Ground state of 5 logarithmic charges on the interval (−1, 2) beside 3 fixed charges

5 classical unit charges move on the interval (−1, 2), with the pair energy −ln|x − x′|. Each also has the energy U(x) = −2 ln|x + 1| − 5 ln|x| − 2 ln|x − 2|, from a charge 2 fixed at −1, a charge 5 fixed at 0 and a charge 2 fixed at 2. Find the lowest energy E₀, and how many charges lie on each side of 0.

Bounds, including the cost of any other n, are rounded outwards (lower ones down, upper ones up). Gaps come from the printed bounds.

With the order fixed, and the number n of charges left of 0, every term is convex, so the energy lies above its tangent plane and a stationary point is that sector's minimum. Following Stieltjes, let y = Π(x − x_i). The force on x_i from the other mobile charges is y″/(2y′), and must equal U′ = −2/(x + 1) − 5/x − 2/(x − 2). So (x³ − x² − 2x)y″ + (18x² − 14x − 20)y′ vanishes at all 5 zeros of y, and is a multiple of y. The leading power fixes the factor as 110x + λ, with λ still free.

Moving 110xy to the left leaves a tridiagonal eigenvalue problem for λ:
1 ↦ −110x
x ↦ −92x² − 14x − 20
x² ↦ −72x³ − 30x² − 44x
x³ ↦ −50x⁴ − 48x³ − 72x²
x⁴ ↦ −26x⁵ − 68x⁴ − 104x³
x⁵ ↦ −90x⁵ − 140x⁴
The leading minors of λ minus this matrix, by the three-term recursion, are
λ
λ² + 14λ − 2200
λ³ + 44λ² − 5828λ − 66000
λ⁴ + 92λ³ − 8900λ² − 418320λ + 8236800
λ⁵ + 160λ⁴ − 7844λ³ − 1252320λ² + 10096640λ + 903302400
λ⁶ + 250λ⁵ + 2916λ⁴ − 2293160λ³ − 70216160λ² + 3334684800λ + 51315264000

The last has 6 real roots. Each gives a y with a different n, as isolating its zeros in interval arithmetic shows, so every sector is covered. Σx and E use the unrounded zeros.
λ | Σx | zeros | n | E, at least
−174.426 | −3.247 | −0.916, −0.808, −0.672, −0.513, −0.339 | 5 | 29.0308
−117.33 | −1.051 | −0.899, −0.771, −0.607, −0.413, 1.64 | 4 | 14.1425
−63.855 | 1.006 | −0.877, −0.718, −0.509, 1.373, 1.737 | 3 | 3.9640
−13.283 | 2.951 | −0.842, −0.631, 1.128, 1.508, 1.787 | 2 | −1.8402
35.412 | 4.824 | −0.778, 0.912, 1.283, 1.587, 1.82 | 1 | −3.407009
83.482 | 6.672 | 0.73, 1.076, 1.382, 1.641, 1.843 | 0 | −0.6542
Each sector attains its E, so −3.407009 ≤ E₀ ≤ −3.407008, with n = 1. Any other n costs at least 1.5 more. For n = 1, y ≈ x⁵ − 4.824x⁴ + 7.176x³ − 1.346x² − 4.659x + 2.631.

Cluster bounds, for comparison. Averaging over all subsets of m charges, E is 20/(m(m − 1)) times the mean energy of a subset in the weaker field tU, with t = (m − 1)/4. The same equation gives a subset's minimum. The last column is the gap per pair, relative to the unit coupling.
m | t | best positions | minimum | factor | lower bound | gap
2 | 1/4 | −0.774, 1.635 | −0.92058 | 10 | −9.206 | 58%
3 | 1/2 | −0.777, 1.196, 1.75 | −1.94628 | 10/3 | −6.488 | 31%
4 | 3/4 | −0.778, 1.012, 1.465, 1.795 | −2.80431 | 5/3 | −4.674 | 13%